Searching for the best lower bound from a fixed number of operators: two Ge–H σ bonds of germane with its Ge–H5 bond stretched to 1.65 Å

Germane (GeH₄, SMILES [GeH4]), with its Ge–H5 bond stretched from 1.48 to 1.65 Å. Bond lengths in Å: Ge–H2, Ge–H4 1.48. We keep 4 electrons in 4 localized RHF/def2-SVP orbitals, and freeze the other 32. Filled in the mean field: 1 = σ(Ge–H2), 2 = σ(Ge–H4). Empty: 3 = σ*(Ge–H4), 4 = σ*(Ge–H2).

Let a_p and b_p remove an up and a down electron from orbital p, and E_pq = a_p†a_q + b_p†b_q. Then H = Σ h_pq E_pq + ½ Σ (pq|rs) (E_pq E_rs − δ_qr E_ps) is defined by these rounded integrals, with h_pq = h_qp and (pq|rs) = (qp|rs) = (rs|pq). Any others are set to zero. That can drop small repulsion integrals, apart from their mean field, which we add to h. With that and the rounding, this H is only a model of the active space. Energies are in millihartree.
h11 = −1665, h22 = −1665, h33 = −1016, h44 = −1016, h12 = −86, h13 = −57, h14 = 19, h23 = 19, h24 = −57, h34 = −68
(11|11) = 578, (11|22) = 267, (11|33) = 289, (11|44) = 481, (22|22) = 578, (22|33) = 480, (22|44) = 289, (33|33) = 447, (33|44) = 300, (44|44) = 447
(12|12) = 6, (13|13) = 16, (14|14) = 112, (23|23) = 112, (24|24) = 16, (34|34) = 18
(11|12) = 7, (11|13) = −2, (11|14) = −91, (11|23) = 40, (11|24) = 34, (11|34) = 22, (22|12) = 7, (22|13) = 34, (22|14) = 40, (22|23) = −91, (22|24) = −2, (22|34) = 22, (33|12) = 4, (33|13) = 21, (33|14) = 36, (33|23) = −70, (33|34) = 13, (44|12) = 4, (44|14) = −70, (44|23) = 36, (44|24) = 21, (44|34) = 13
(12|13) = 8, (12|14) = 8, (12|23) = 8, (12|24) = 8, (12|34) = 7, (13|14) = 9, (13|23) = −6, (13|24) = 7, (13|34) = 13, (14|23) = 6, (14|24) = −6, (14|34) = −6, (23|24) = 9, (23|34) = −6, (24|34) = 13

E₀ is the lowest energy of this finite-basis H for 4 electrons with total spin 0. ⟨H⟩ is linear in the moments γ_pq = ⟨E_pq⟩ and Γ(pq|rs) = ⟨E_pq E_rs⟩ − δ_qr γ_ps, the spin-free one- and two-electron reduced density matrices (RDMs). As H is real, we can take the state to be real, with γ_pq = γ_qp and Γ(pq|rs) = Γ(rs|pq) = Γ(qp|sr). Minimizing ⟨H⟩ over all values of the moments that meet a chosen set of necessary conditions is a semidefinite program, and gives a lower bound (the variational 2-RDM method, or bootstrap).

Our operators are the excitations E_pq, the triplet excitations M_pq = √6 b_p†a_q, the singlet pairs S_pq = b_q a_p + b_p a_q, the triplet pairs T_pq = √6 a_q a_p, the hole pairs S† and T†, and c_p = √2 a_p and c†. The square roots only clear fractions. Averaging a state over all directions of its spin leaves γ and Γ unchanged, so we always do so, for trial states too. Then γ and Γ determine the averages of our operators' products. Normal ordering gives
⟨E_pq†E_rs⟩ = δ_pr γ_qs + Γ(qp|rs)
⟨M_pq†M_rs⟩ = 3δ_pr γ_qs − Γ(qp|rs) − 2Γ(qs|rp)
⟨S_pq†S_rs⟩ = Γ(pr|qs) + Γ(ps|qr)
For holes, add 2δ_pq w_rs + 2δ_rs w_pq − δ_ps w_rq − δ_rq w_ps to each Γ(pq|rs), where w = δ − γ.

The N-representability conditions that we impose are:
- Sum rules, two for the number of electrons and one for the total spin: Σ γ_pp = 4, Σ_r Γ(pq|rr) = 3γ_pq and Σ_r Γ(pr|rq) = 0.
- Box bounds: 0 ≤ γ_pp ≤ 2, 0 ≤ Γ(pp|qq) ≤ 4, and any other γ is within ±1 and Γ within ±2.
- ⟨A†A⟩ ≥ 0 for each single operator A above.
- The square O†O has ⟨O†O⟩ ≥ 0 for every real combination O of the operators in a chosen basis, so that their moment matrix ⟨A†B⟩ is positive semidefinite. It has a block for each type of operator, and the constant 1 counts as type E. Complete blocks give the P (S, T), Q (S†, T†) and G (E, M) conditions.

This H is small enough to diagonalize, so we do that first. To make a trial state, we take the main kets of the exact lowest state, and optimize and round their amplitudes. This trial state, which we don't normalize, gives an upper bound. In its kets, pq creates the singlet pair a_p†b_q† + a_q†b_p†, and pp creates a_p†b_p†.
ψ = 500|11 22⟩ − 46|11 33⟩ − 46|22 44⟩ − 5|12 33⟩ − 5|12 44⟩ − 4|11 34⟩ − 4|11 44⟩ − 4|22 33⟩ − 4|22 34⟩ + 4|33 44⟩ + 3|12 34⟩ + |14 23⟩
Its energy is U ≈ −4469.297, and its correlation energy, counted from its first ket, is 21. The orbitals hold 1.98, 1.98, 0.02 and 0.02 electrons. By the gap we mean U minus the lower bound, and by a gain or loss a rise or fall of the lower bound. We also solve with complete blocks beforehand, and use that bound and E₀ to judge our progress and decide when to stop.

We start with the operators that come nearest to annihilating ψ, those whose ⟨A†A⟩ in ψ is under 0.3 times its average over all states with this number and spin:
Block E: all but the constant, E11, E22, E31, E32, E41 and E42
Block M: all but M31, M32, M41 and M42
Block S: all but S11, S12 and S22
Block S†: all but S33†, S34† and S44†
Block T: all but T12
Block T†: all but T34†
Block c: c3, c4
Block c†: c1†, c2†
The bound is then −5136.

We may add 6 operators, and want the smallest gap. We first choose them greedily. At each step we look for single operators or small groups that would rule out the current minimizer, and shortlist them, mainly by cheap estimates that use ψ. We try each candidate by solving again, and keep the one that raises the bound most per operator. Those that we show or work through are picked afterwards: the winner, and a sample that favours large gains and violations. Choices are made before rounding, and ties or very near ties are broken arbitrarily. Gains, losses and computed bounds follow from the rounded gaps, so a very small gain or loss shows as zero. Moments, matrix entries, weights and other diagnostics are each rounded from unrounded values, so they can disagree in the last digits, or show as zero when small. Numbers are computed in floating point unless they are called proved. Proved bounds are rounded outwards, and the windows between them come from the printed numbers, as do percentages. By the minimizer we mean the optimal moments, taken near their analytic centre if they aren't unique.

The dual solution is a certificate: it writes ⟨H⟩ as the bound plus nonnegative terms, such as weighted squares. A term's slack is its value in ψ, so the slacks add up to the gap and show where the bound, or ψ, falls short. In a tight certificate, an operator's square can therefore have a large weight only if the operator nearly annihilates ψ. A certificate's split into squares isn't unique, so squares that we quote in different places can come from different splits.

Step 1. The gap is 667. We try 24 candidates, and show 15.
Slack in each block or other part of the certificate, leaving out any that rounds to zero: box bounds 647, single operators 7, E 2, M 4, S 2, S† 3, T 1, T† 1.
Terms with most slack, taking at most one from each block: 112(2 + Γ(14|14)) has 204; 112(2 + Γ(23|23)) has 204.
(a) The minimizer has Γ(13|14) = −2 (−0.02 in ψ; coefficient 18 in ⟨H⟩, counting every term with this moment) and Γ(14|14) = −2 (−0.18 in ψ; coefficient 112 in ⟨H⟩). For A = M13, B = M14 and C = M41,
⟨A†A⟩ = 3γ33 − 2Γ(11|33) − Γ(13|31) = 0
⟨A†B⟩ = 3γ34 − 2Γ(11|34) − Γ(13|41) = 0, ⟨B†B⟩ = 3γ44 − 2Γ(11|44) − Γ(14|41) = 0
⟨A†C⟩ = −3Γ(13|14) = 6, ⟨B†C⟩ = −3Γ(14|14) = 6, ⟨C†C⟩ = 3γ11 − 2Γ(11|44) − Γ(14|41) = 6
So O = A + B − C has ⟨O†O⟩ = −18, against 4.8 in ψ.
Adding M41 would constrain Γ(14|14), Γ(13|14), Γ(13|24), Γ(14|23) and 3 more, whose box-bound terms have slack 204 + 36 + 28 + 24 + 26 = 318. It gains 319.
(b) The minimizer has Γ(14|23) = −2 (0.00 in ψ; coefficient 12 in ⟨H⟩) and Γ(13|23) = 2 (0.02 in ψ; coefficient −12 in ⟨H⟩). For A = E13, B = E14 and C = E32,
⟨A†A⟩ = γ33 + Γ(13|31) = 0
⟨A†B⟩ = γ34 + Γ(13|41) = 0, ⟨B†B⟩ = γ44 + Γ(14|41) = 0
⟨A†C⟩ = Γ(13|23) = 2, ⟨B†C⟩ = Γ(14|23) = −2, ⟨C†C⟩ = γ22 + Γ(23|32) = 2
So O = A − B − C has ⟨O†O⟩ = −6.0, against 1.9 in ψ.
Adding E32 would constrain Γ(23|23), Γ(23|24), Γ(14|23), Γ(13|23) and γ24, whose box-bound terms have slack 204 + 36 + 24 + 24 + 1 = 289. It gains 293.
(c) The minimizer has Γ(13|13) = −2 (−0.02 in ψ; coefficient 16 in ⟨H⟩), γ11 = 2, γ33 = 0, Γ(11|33) = 0 and Γ(13|31) = 0. For O = M13 − 0.6 M31,
⟨O†O⟩ = [3γ33 − 2Γ(11|33) − Γ(13|31)] + 0.36[3γ11 − 2Γ(11|33) − Γ(13|31)] + 3.6Γ(13|13) = 0.00 + 2.16 − 7.20 = −5.04, against 2.1 in ψ.
Adding M31 would constrain Γ(13|14), Γ(13|13), Γ(13|24), Γ(14|23) and 3 more, whose box-bound terms have slack 36 + 32 + 28 + 24 + 26 = 146. It gains 129.
Gains from other candidates: E22 → 4; E41 → 293; E42 → 121; M32 → 319; M42 → 129; S11 → 282; S22 → 282; S33† → 272; S44† → 272; T12 → 4; c3† → 2; c4† → 2.
We keep M41, which moves an electron from σ(Ge–H2) to σ*(Ge–H2) and flips its spin. To see why M14 and M41 go together, note that M14|22 44⟩ = −M41|11 22⟩. These kets have amplitudes −46 and 500 in ψ, so they cancel in M14 − 0.092 M41. Its square averages to 0.0012 in ψ, against 0.051 for M14 alone. The new certificate has M41 in the square of M14 + 0.19 M23 + 0.16 M13 − 0.11 M41 + …, with weight 178, and its cross terms with M41 supply all of the coefficient 112 of Γ(14|14) in ⟨H⟩.

Step 2. The gap is 348. We try 18 candidates, and show 7.
Slack by part: box bounds 336, E 2, M 6, S 1, S† 3.
Terms with most slack: 112(2 + Γ(23|23)) has 204.
(a) The minimizer has Γ(24|24) = −2 (−0.02 in ψ; coefficient 16 in ⟨H⟩), Γ(23|23) = −2 (−0.18 in ψ; coefficient 112 in ⟨H⟩), Γ(22|22) = 1.98, Γ(33|33) = 0.00, Γ(34|34) = 0.00 and Γ(44|44) = 0.01. For O = S22 + S33 + S44,
⟨O†O⟩ = 2Γ(22|22) + 2Γ(33|33) + 2Γ(44|44) + 4Γ(23|23) + 4Γ(24|24) + 4Γ(34|34) = 3.96 + 0.00 + 0.02 − 8.00 − 8.00 + 0.00 = −12.02, against 3.3 in ψ.
Adding S22 would constrain Γ(23|23), Γ(23|24) and Γ(24|24), whose box-bound terms have slack 204 + 36 + 32 = 272. It gains 270.
(b) The minimizer has Γ(13|13) = −2 (−0.02 in ψ; coefficient 16 in ⟨H⟩), γ11 = 1.98, γ22 = 1.99, γ33 = 0.01, Γ(11|11) = 1.97 and Γ(12|12) = 0.00. For O = S11† + S22† + S33†,
⟨O†O⟩ = [4 − 4γ11 + 2Γ(11|11)] + [4 − 4γ22 + 2Γ(22|22)] + [4 − 4γ33 + 2Γ(33|33)] + 4Γ(12|12) + 4Γ(13|13) + 4Γ(23|23) = 0.02 + 0.00 + 3.96 + 0.00 − 8.00 − 8.00 = −12.02, against 3.3 in ψ.
Adding S33† would constrain Γ(23|23), Γ(13|13) and Γ(13|23), whose box-bound terms have slack 204 + 32 + 24 = 260. It gains 261.
Gains from other candidates: E32 → 264; E42 → 72; M31 → 65; M32 → 262; M42 → 77.
We keep S22, which takes a singlet pair from σ(Ge–H4). Note that S33|11 33⟩ = S22|11 22⟩. These kets have amplitudes −46 and 500 in ψ, so they cancel in S33 + 0.092 S22. Its square averages to 0.0010 in ψ, against 0.035 for S33 alone. The new certificate has S22 in the square of S33 + 0.16 S34 + 0.15 S22 + 0.14 S44 + …, with weight 186, and its cross terms with S22 supply all of the coefficient 112 of Γ(23|23) in ⟨H⟩.

Step 3. The gap is 78.3. We try 17 candidates.
Terms with most slack: 16(2 + Γ(13|13)) has 32; 12(2 − Γ(13|23)) has 24; 5.0(2 + Γ(14|23)) has 10.
The off-diagonal moments that lower the minimizer's energy most, relative to ψ, are Γ(13|13) = −2 (−0.02 in ψ; coefficient 16 in ⟨H⟩), Γ(14|23) = −2 (0.00 in ψ; coefficient 12 in ⟨H⟩), Γ(13|23) = 2 (0.02 in ψ; coefficient −12 in ⟨H⟩) and Γ(23|23) = −0.26 (−0.18 in ψ; coefficient 112 in ⟨H⟩).
As a check, we then solve for each operator not yet in block E, with these gains: the constant → 0.0; E11 → 0.0; E22 → 0.0; E31 → 59.8; E32 → 33.5; E41 → 9.4; E42 → 6.7.
And for each not yet in block M: M31 → 63.7; M32 → 25.6; M42 → 11.3.
And for each not yet in block S: S11 → 33.6; S12 → 34.9.
And for each not yet in block S†: S33† → 61.2; S34† → 9.2; S44† → 5.6.
And for each not yet in block T: T12 → 8.6.
And for each not yet in block T†: T34† → 8.6.
The best of these is also the best of our candidates. We keep M31, which moves an electron from σ(Ge–H2) to σ*(Ge–H4) and flips its spin.

If a square averages to −v at the minimizer, forcing it up to zero should raise the bound by about kv²/2, where k is its stiffness. A new operator often gains more than that, since it allows other squares too. One extra solve gives the stiffness of every square: 1/k = gᵀ(∇²Φ)⁻¹g, where g is the gradient of that average with respect to the independent moments, and Φ = −μ Σ log det is the interior-point solver's barrier, summed over the blocks and scalar inequalities, at the central path's point with μ = gap/200. These estimates can be a poor guide, so we leave them out at steps where box bounds account for much of the gap.

Step 4. The gap is 14.58. We try 20 candidates, and show 10.
Slack by part: E 0.7, M 8.4, S 3.7, S† 1.6, T 0.1, T† 0.1.
Terms with most slack: the square of M21 + 0.86 M13 − 0.52 M23 − 0.49 M14 + … with weight 29 has 4.1; the square of S33 − 0.22 S14 + 0.16 S22 + 0.15 S34 + … with weight 171 has 3.5; the square of S23† − 0.64 S14† + 0.6 S11† − 0.5 S22† + … with weight 79 has 1.4.
(a) The minimizer has Γ(13|23) = 0.23 (0.02 in ψ; coefficient −12 in ⟨H⟩) and Γ(23|23) = −0.28 (−0.18 in ψ; coefficient 112 in ⟨H⟩). For A = M13, B = M23 and C = M32,
⟨A†A⟩ = 3γ33 − 2Γ(11|33) − Γ(13|31) = 0.01
⟨A†B⟩ = −2Γ(12|33) − Γ(13|32) = −0.02, ⟨B†B⟩ = 3γ33 − 2Γ(22|33) − Γ(23|32) = 0.11
⟨A†C⟩ = −3Γ(13|23) = −0.70, ⟨B†C⟩ = −3Γ(23|23) = 0.83, ⟨C†C⟩ = 3γ22 − 2Γ(22|33) − Γ(23|32) = 5.88
So O = A − 0.7B + 0.2C has ⟨O†O⟩ = −0.19, against 0.10 in ψ.
Adding M32 would give the enlarged matrix the lowest eigenvalue −0.21, whose eigenvector's square has stiffness 170, which suggests a gain of 3.7. It gains 3.51.
(b) The minimizer has Γ(11|11) = 1.928 (1.98 in ψ), γ11 = 1.963, γ44 = 0.03, Γ(14|14) = −0.25 and Γ(44|44) = 0.03. For O = S11† + 0.1 S44†,
⟨O†O⟩ = [4 − 4γ11 + 2Γ(11|11)] + 0.01[4 − 4γ44 + 2Γ(44|44)] + 0.4Γ(14|14) = 0.004 + 0.039 − 0.100 = −0.057, against 0.0010 in ψ.
Adding S44† would give eigenvalue −0.11 and stiffness 480, so we expect 2.9. It gains 4.44.
(c) The minimizer has Γ(22|22) = 1.927 (1.98 in ψ), Γ(23|23) = −0.28 (−0.18 in ψ; coefficient 112 in ⟨H⟩), γ22 = 1.963, γ33 = 0.04 and Γ(33|33) = 0.04. For O = S22† + 0.1 S33†,
⟨O†O⟩ = [4 − 4γ22 + 2Γ(22|22)] + 0.01[4 − 4γ33 + 2Γ(33|33)] + 0.4Γ(23|23) = 0.002 + 0.039 − 0.112 = −0.071, against 0.0010 in ψ.
Adding S33† would give eigenvalue −0.10 and stiffness 930, so we expect 4.7. It gains 8.93.
Gains from other candidates: E31 and E32 → 2.81; E31 and E42 → 1.76; E32 → 2.40; E42 → 1.60; S11 → 3.15; S12 → 2.52; S34† → 0.18.
We keep S33†, which puts a singlet pair into σ*(Ge–H4). Note that S22†|11 33⟩ = S33†|11 22⟩. These kets have amplitudes −46 and 500 in ψ, so they cancel in S22† + 0.092 S33†. Its square averages to 0.00076 in ψ, against 0.034 for S22† alone. The new certificate has S33† in the square of S22† − 0.37 S23† − 0.17 S12† + 0.1 S33† + …, with weight 157, and its cross terms with S33† supply 64 of the coefficient 112 of Γ(23|23) in ⟨H⟩.

In tables, O combines the new operators, and perhaps some already in the basis, so that its square has a negative average at the minimizer.

Steps 5 and 6, showing only what we keep:
step | gap | add | O | ⟨O†O⟩ | in ψ | gain
5 | 5.65 | S44† | S11† + 0.7 S22† + 0.2 S44† | −0.058 | 0.064 | 2.37
6 | 3.28 | S34† | S12† + 0.1 S34† | −0.011 | 0.017 | 1.01

With 6 operators added, the bound is −4471.569 and the gap is 2.272.

Later choices can make earlier ones redundant, so we next try swaps. We take out each of the added operators in turn, try up to 20 likely others in its place, and list the best of them. For up to seven rounds we make the best swap, unless it gains very little. After the first round, a table may show only the best swap and a random sample of the others.

Swap 1. The gap is 2.272.
take out | gap without it | put in | gap then
M31 | 2.322 | S11 | 1.957
M41 | 4.84 | M32 | 2.808
S22 | 4.92 | S11 | 2.877
S33† | 9.82 | S11 | 4.88
S34† | 3.28 | M32 | 2.323
S44† | 5.38 | S11 | 3.59
Without M31, the minimizer has Γ(34|34) = 0.0005 (0.0033 in ψ; coefficient 18 in ⟨H⟩), Γ(13|13) = −0.033 (−0.016 in ψ; coefficient 16 in ⟨H⟩), Γ(23|23) = −0.191 (−0.182 in ψ; coefficient 112 in ⟨H⟩), Γ(11|11) = 1.98, Γ(12|12) = 0.01, Γ(14|14) = −0.190, Γ(22|22) = 1.98, Γ(24|24) = −0.023, Γ(33|33) = 0.0186 and Γ(44|44) = 0.0181. For O = S33 + S44 + 0.1 S11 + 0.1 S22,
⟨O†O⟩ = 2Γ(33|33) + 2Γ(44|44) + 0.02Γ(11|11) + 0.02Γ(22|22) + 4Γ(34|34) + 0.4Γ(13|13) + 0.4Γ(23|23) + 0.4Γ(14|14) + 0.4Γ(24|24) + 0.04Γ(12|12) = 0.153 (diagonal) − 0.172 (cross terms) = −0.019, against 0.0032 in ψ.
We swap M31 for S11.

Swap 2. The gap is 1.957.
Terms with most slack: the square of S12† + 0.21 S24† + 0.16 S13† − 0.13 S11† + … with weight 71 has 0.7; the square of M14 + 0.47 M22 + 0.45 M11 − 0.24 M12 + … with weight 57 has 0.5; the square of E34 − 0.93 E43 − 0.91 E12 + 0.9 E21 + … with weight 5.2 has 0.21.
take out | gap without it | put in | gap then
M41 | 6.30 | M32 | 1.957
S11 | 2.322 | M32 | 2.126
S22 | 2.911 | M32 | 2.125
S33† | 28.31 | M32 | 3.33
S34† | 12.84 | S12 | 2.003
S44† | 3.66 | S12 | 2.242
These swaps would gain very little, if anything, so we stop.

A greedy search favours the blocks that it has already opened. So for each block that lacks more than 4 operators at the start, we also try filling it first, and using the others only once it stops gaining. In both stages we undo any last steps that gain little per operator. These are the operators picked, with the gap after each:
Block E first: E41 → 374; E32 → 115.4; E31 → 58.2; E42 → 27.39; the constant and E11 → 22.39.
We also try a beam search, with a tighter shortlist. It extends each basis by only its most promising candidates, and keeps the best four such bases of each size, counting those with equal gaps as one. It picks these, with the gap after each: M41 → 348; S22 → 78.3; S33† → 17.07; E32 → 7.01; S44† → 3.51; M32 → 2.071.

We can also work downwards, by completing blocks and then repeatedly dropping the new operators that the certificate needs least, until few enough are left:
blocks completed | new operators | gap with them all | left after pruning | gap
all | 23 | 0.500 | 1, E11, E32, M41, S33†, S44† | 3.63
We also try completing block E, but even that doesn't beat the greedy choice, so we don't prune it.

The best choice that we kept is M41, S11, S22, S33†, S34† and S44†, with a gap of 1.957 against the greedy 2.272. It has 5 operators in common with the greedy choice.

Completing every block, which gives all of P, Q and G, would leave a gap of 0.500. Adding the T1 and T2 conditions as well, ⟨O†O + OO†⟩ ≥ 0 for every cubic O, would leave 0.063.

The sum-of-squares certificate for the conditions that we chose, rounded to rational numbers and verified in exact arithmetic, proves E₀ ≥ −4471.254. These are some of its main squares:
weight | operator | slack
204 | S22† − 0.26 S23† − 0.1 S12† + 0.1 S33† + … | 0.03
175 | S14 − 0.42 S44 − 0.37 S23 − 0.16 S24 + … | 0.09
159 | S11† − 0.16 S14† + 0.1 S44† − 0.09 S13† + … | 0.04
140 | S23 − 0.32 S33 − 0.16 S13 − 0.15 S44 + … | 0.05
68 | S33 + 0.21 S34 − 0.18 S13 + 0.1 S22 + … | 0.09
51 | M14 − 0.49 M44 − 0.2 M12 − 0.18 M21 + … | 0.36
Since S22† puts an electron into the nearly full σ(Ge–H4), it nearly annihilates ψ, and its square averages to only 0.034 there.

With the trial state, we have proved −4471.254 ≤ E₀ ≤ −4469.297, a window of 1.957, or 9.3% of ψ's correlation energy. Our earlier diagonalization gave E₀ ≈ −4469.360, so the lower bound is off by 1.894 and the upper by 0.063.